Ising model on the square-kagome lattice: how to share the energy among clusters

The infinite square-kagome lattice has sites (−1,−1), (1,−1), (−1,1), (1,1) of type A and (3,0), (0,3) of type B, repeated with periods (6,0) and (0,6), with metric R² = x² + y². Each site has a spin σ = ±1, and H = Σ J σᵢσⱼ − Σ h σᵢ, counting each pair once, with couplings labelled by symmetry class.

class | R² | example | pairs per site
1 | 4 | (−1,1) to (1,1), A–A | 2/3
2 | 5 | (1,1) to (3,0), A–B | 4/3
3 | 8 | (−1,−1) to (1,1), A–A | 1/3

Bound the ground-state energy per site, E₀, for (J₁, J₂, J₃, h) = (8, 4, 3, 5), (5, −4, 2, 4) and (5, 3, 5, 6).

With spatial averages M = ⟨σ⟩ and C = ⟨σᵢσⱼ⟩, the energy per site is E = (2/3)J₁C₁ + (4/3)J₂C₂ + (1/3)J₃C₃ − (2/3)hM_A − (1/3)hM_B. If a cluster's energy ε averages to E over its symmetry images, then E₀ ≥ min ε. Equal shares divide each coefficient by the number of such terms in the cluster. Optimized shares, from a linear program, move weight between terms that are congruent under the lattice's symmetries. Consistent marginals also allow differences of congruent products that are not in H, which average to zero too. Every bound is checked exactly on all states. The clusters need not be nested, and a site's letter also stands for its value.

sites | cluster | terms in M_A, M_B, C₁, C₂, C₃ | states up to symmetry
6 | a (−1,−1), b (1,−1), c (−3,0), d (3,0), e (−1,1), f (1,1) | 4, 2, 4, 4, 2 | 24
8 | a (0,−3), b (−1,−1), c (1,−1), d (−3,0), e (3,0), f (−1,1), g (1,1), k (0,3) | 4, 4, 4, 8, 2 | 51
9 | a (−1,−1), b (1,−1), c (5,−1), d (7,−1), e (3,0), f (−1,1), g (1,1), k (5,1), l (7,1) | 8, 1, 8, 4, 4 | 152
11 | a (−1,−1), b (1,−1), c (5,−1), d (7,−1), e (−3,0), f (3,0), g (9,0), k (−1,1), l (1,1), m (5,1), o (7,1) | 8, 3, 8, 8, 4 | 576

The 6-site cluster can be checked by hand. The table below lists its states up to symmetry, with their sums of the terms in M_A, M_B, C₁, C₂, C₃, and their energies.
For (8, 4, 3, 5), equal shares for (M_A, M_B, C₁, C₂, C₃) are (−5/6, −5/6, 4/3, 4/3, 1/2), which gives ε₁ ≥ −19/3. Adding −(1/12)(ab + ef) + (1/12)(ae + bf), which averages to 0, gives ε₁′ ≥ −6.
For (5, −4, 2, 4), equal shares are (−2/3, −2/3, 5/6, −4/3, 1/3), which gives ε₂ ≥ −6. Adding −(1/6)(ab + ef) + (1/6)(ae + bf), which averages to 0, gives ε₂′ ≥ −16/3.
For (5, 3, 5, 6), equal shares are (−1, −1, 5/6, 1, 5/6), which gives ε₃ ≥ −17/3. Adding −(1/4)(ab + ef) + (1/4)(ae + bf), which averages to 0, gives ε₃′ ≥ −14/3.

abcdef | sums of its terms | 6ε₁ | 3ε₁′ | 6ε₂ | 3ε₂′ | 6ε₃ | 3ε₃′
++++++ | 4, 2, 4, 4, 2 | 40 | 20 | −32 | −16 | 18 | 9
+++++− | 2, 2, 0, 2, 0 | −4 | −2 | −32 | −16 | −12 | −6
++++−− | 0, 2, 0, 0, −2 | −16 | −9 | −12 | −8 | −22 | −14
+++−++ | 4, 0, 4, 0, 2 | 18 | 9 | 8 | 4 | 6 | 3
+++−+− | 2, 0, 0, 2, 0 | 6 | 3 | −24 | −12 | 0 | 0
+++−−+ | 2, 0, 0, −2, 0 | −26 | −13 | 8 | 4 | −24 | −12
+++−−− | 0, 0, 0, 0, −2 | −6 | −4 | −4 | −4 | −10 | −8
++−−++ | 4, −2, 4, −4, 2 | −4 | −2 | 48 | 24 | −6 | −3
++−−+− | 2, −2, 0, −2, 0 | −16 | −8 | 16 | 8 | −12 | −6
++−−−− | 0, −2, 0, 0, −2 | 4 | 1 | 4 | 0 | 2 | −2
+−+++− | 0, 2, 0, 0, −2 | −16 | −7 | −12 | −4 | −22 | −8
+−++−+ | 0, 2, −4, 0, 2 | −36 | −18 | −24 | −12 | −22 | −11
+−++−− | −2, 2, 0, −2, 0 | −16 | −8 | 16 | 8 | −12 | −6
+−+−+− | 0, 0, 0, 4, −2 | 26 | 14 | −36 | −16 | 14 | 10
+−+−−+ | 0, 0, −4, 0, 2 | −26 | −13 | −16 | −8 | −10 | −5
+−+−−− | −2, 0, 0, 2, 0 | 26 | 13 | −8 | −4 | 24 | 12
+−−++− | 0, 0, 0, −4, −2 | −38 | −18 | 28 | 16 | −34 | −14
+−−+−− | −2, 0, 0, −2, 0 | −6 | −3 | 24 | 12 | 0 | 0
+−−−+− | 0, −2, 0, 0, −2 | 4 | 3 | 4 | 4 | 2 | 4
+−−−−+ | 0, −2, −4, 0, 2 | −16 | −8 | −8 | −4 | 2 | 1
+−−−−− | −2, −2, 0, 2, 0 | 36 | 18 | 0 | 0 | 36 | 18
−−++−− | −4, 2, 4, −4, 2 | 16 | 8 | 64 | 32 | 18 | 9
−−+−−− | −4, 0, 4, 0, 2 | 58 | 29 | 40 | 20 | 54 | 27
−−−−−− | −4, −2, 4, 4, 2 | 100 | 50 | 16 | 8 | 90 | 45

For (8, 4, 3, 5), take σ = −1 only where x + y ≡ 1, 2 mod 3 (6-site cell). Its moments (M_A, M_B, C₁, C₂, C₃) are (0, 1, −1, 0, 1), so E₀ ≤ −6. The table gives a lowest state of each cluster under equal shares, and its lower bounds. Gaps, in brackets, are relative to the ordering energy (a uniformly random configuration’s energy minus this one’s), 6. Consistent marginals gain nothing over optimized shares on these clusters. An entry “same” repeats the bound to its left.

sites | lowest state | equal | optimized
6 | +−−++− | −19/3 (5.6%) | −6
8 | ++−++−++ | −6 | same
9 | +−−+++−−+ | −8 (33%) | −6
11 | −++−+−+−++− | −62/9 (15%) | −6

So E₀ = −6. On 6 sites equal shares pick +−−++−, which, averaged over the cluster's symmetries, gives ⟨ae⟩ = 1 but ⟨ab⟩ = −1, although these are congruent.

For (5, −4, 2, 4), take σ = −1 only where x − y ≡ 1 mod 3 (6-site cell). Its moments are (1/2, 1, 0, 1/2, 0), so E₀ ≤ −16/3. Gaps, in brackets, are relative to the ordering energy, 16/3. Consistent marginals gain nothing over optimized shares on these clusters.

sites | lowest state | equal | optimized
6 | +−+−+− | −6 (13%) | −16/3
8 | ++++++++ | −16/3 | same
9 | +++++−++− | −8 (50%) | −16/3
11 | +−−++−++−−+ | −58/9 (21%) | −16/3

So E₀ = −16/3.

For (5, 3, 5, 6), take σ = −1 only at (0,−3), (−1,1), (1,1), (−1,5), (1,5), with periods (6,6), (6,−6) (12-site cell). Its moments are (0, 1/2, 0, −1/2, −1), so E₀ ≤ −14/3. Gaps, in brackets, are relative to the ordering energy, 14/3. Consistent marginals gain nothing over optimized shares on these clusters.

sites | lowest state | equal | optimized
6 | +−−++− | −17/3 (21%) | −14/3
8 | ++−−++−+ | −14/3 | same
9 | +−−+++−−+ | −23/3 (64%) | −14/3
11 | −++−+−+−++− | −19/3 (36%) | −14/3

So E₀ = −14/3.

The linear programs for the two largest clusters took 0.07 s on 9 sites and 0.2 s on 11 sites.